First hole band in a continuum model of twisted bilayer MoTe₂ at 4.5°

Take a moiré period of 4.5 nm and a mass of 0.6 mₑ, rounded so that a wave p = (h, j), in reciprocal vectors 60° apart, costs 165|p|² = 165(h² + hj + j²) meV. Summing over g = (1, 0), (−1, 1), (0, −1), and with illustrative couplings, one valley's holes see −10 Σ cos(g·r + 108°) in layer 1 and −10 Σ cos(g·r − 108°) in layer 2. Tunnelling out of layer 2 multiplies by −13 Σ exp(iq·r), over q = (−1/3, −1/3), (2/3, −1/3), (−1/3, 2/3). Bloch vector k has p = k + G + K in layer 1 and k + G − K in layer 2, with K = (1/3, 1/3). G is any reciprocal vector. With bands E₁(k) ≤ E₂(k) ≤ …, bound the first one's width W and the gap Δ = min E₂ − max E₁, and test whether the band is topological.

Bounds not marked as approximate are rounded outwards (lower ones down, upper ones up), scaled squared distances up and margins down. Percentages and bounds on W and Δ come from the printed numbers.

The potential is at least −29.4 and the tunnelling at most 39 in norm, so H ≥ 165|p|² − 68.4. Using that on the waves beyond a cutoff, in the Schur complement, gives a lower matrix to set against Ritz's. At Γ and ±K, combine each wave with its turns by 120°, which takes (1, 0) to (−1, 1), and by 240°, weighted by 1, ωᵐ and ω²ᵐ, with ω = exp(2πi/3). H conserves this rotation index m, and the waves with |p|² ≤ 1/3 give these small matrices:

k | m | layer: diagonal entry | size of coupling | lowest level ≤ | with more waves
Γ | 0 | 1: 55 − 10 cos 108° ≈ 58.09; 2: 55 − 10 cos 108° ≈ 58.09 | 26 | 32.1 | [31.4, 31.5]
Γ | 1 | 1: 55 − 10 cos 228° ≈ 61.69; 2: 55 − 10 cos 228° ≈ 61.69 | 13 | 48.7 | [46.3, 46.4]
Γ | 2 | 1: 55 − 10 cos 348° ≈ 45.22; 2: 55 − 10 cos 348° ≈ 45.22 | 13 | 32.3 | [32.0, 32.1]
K | 0 | 1: 55 − 10 cos 108° ≈ 58.09; 2: 0 | 13√3 | −7.7 | [−8.5, −8.4]
K | 1 | 1: 55 − 10 cos 348° ≈ 45.22 | – | 45.3 | [42.0, 42.1]
K | 2 | 1: 55 − 10 cos 228° ≈ 61.69 | – | 61.7 | [57.8, 57.9]

Inversion with the layers swapped gives −K the levels of K, with the same m. In the whole zone |k| ≤ 1/√3, and one lower matrix serves for all levels below 44 if the omitted waves lie higher:

waves | omitted waves at least | upper − lower for E₁ and E₂ at the corners
24 | 165(√(13/3) − 1/√3)² − 68.4 ≈ 305 | up to about 0.061
42 | 165(√(19/3) − 1/√3)² − 68.4 ≈ 552 | up to about 0.00030

The symmetry k → −k, the rotations and a mirror with complex conjugation leave 1/12 of the zone, a triangle with corners Γ = (0, 0), M = (1/2, 0) and K = (1/3, 1/3). Cut it into cells, and let μ ≤ E₁ be the lower matrix's least eigenvalue. For any point c, μ − 165|k − c|² is concave in k, so its least value at the corners bounds the whole cell. With rounded entries, four triangles give E₁ ≥ −8.9:

corners | μ there | c | 165 × squared distance to c | least difference
Γ, M, (1/6, 1/6) | 31.4, −2.7, 2.8 | (0.4, 0.05) | 30.2, 1.3, 6.8 | −4.0
(1/6, 1/6), (1/3, 1/12), K | 2.8, −1.5, −8.5 | (0.33, 0.29) | 10.3, 7.0, 0.4 | −8.9
(1/3, 1/12), (5/12, 1/6), K | −1.5, −6.1, −8.5 | (0.33, 0.29) | 7.0, 2.0, 0.4 | −8.9
(1/3, 1/12), M, (5/12, 1/6) | −1.5, −2.7, −6.1 | (0.42, 0.17) | 3.8, 3.6, 0.1 | −6.3

From above, freeze each cell's lowest state at its centre. Its energy is convex in k, so the corners prove E₁ ≤ 34.2:

corners | frozen state's energy there
Γ, (1/4, 0), (1/12, 1/12) | 34.2, 8.5, 17.4
(1/12, 1/12), (1/4, 0), (1/6, 1/6) | 16.9, 9.3, 3.9
(1/6, 1/6), M, K | 3.7, 2.0, −6.8
(1/4, 0), M, (1/6, 1/6) | 8.0, −1.2, 5.8

E₂ is bounded from below like E₁, after adding to the lower matrix a large multiple of the projector on the centre's lowest state, which has rank one. Conversely, E₁ ≤ −8.445 at K, E₁ ≥ 31.451 at Γ and E₂ ≤ 19.850 at M, so Δ ≤ −11.601 and W ≥ 39.896. The slack is the distance to that, as a share of it. Now bisect the worst cell repeatedly, each half keeping its parent's bound if that is better. Here the corner values and distances aren't rounded.

triangles, at most | min E₁ ≥ | max E₁ ≤ | min E₂ ≥ | W ≤ | slack | time
4 | −8.8 | 34.2 | 16.3 | 43.0 | 7.8% | 0.1 s
16 | −8.448 | 31.502 | 19.815 | 39.950 | 0.14% | 0.4 s

So 39.896 ≤ W ≤ 39.950 and −11.687 ≤ Δ ≤ −11.601 meV. The bands overlap in energy, so these bounds don't show that band 1 is separate, or decide its Chern number.

As the phase varies from its 108°, these are the lowest state's m and the least margin by which it lies below the next:

phase | Γ | K | −K
10° | 0, by 27 | 0, by 63 | 0, by 63
40° | 0, by 20 | 0, by 60 | 0, by 60
70° | 0, by 11 | 0, by 55 | 0, by 55
100° | 0, by 2.4 | 0, by 51 | 0, by 51
130° | 2, by 3.0 | 0, by 49 | 0, by 49
160° | 2, by 4.1 | 0, by 51 | 0, by 51

So bands 1 and 2 touch at Γ between 100 and 130°.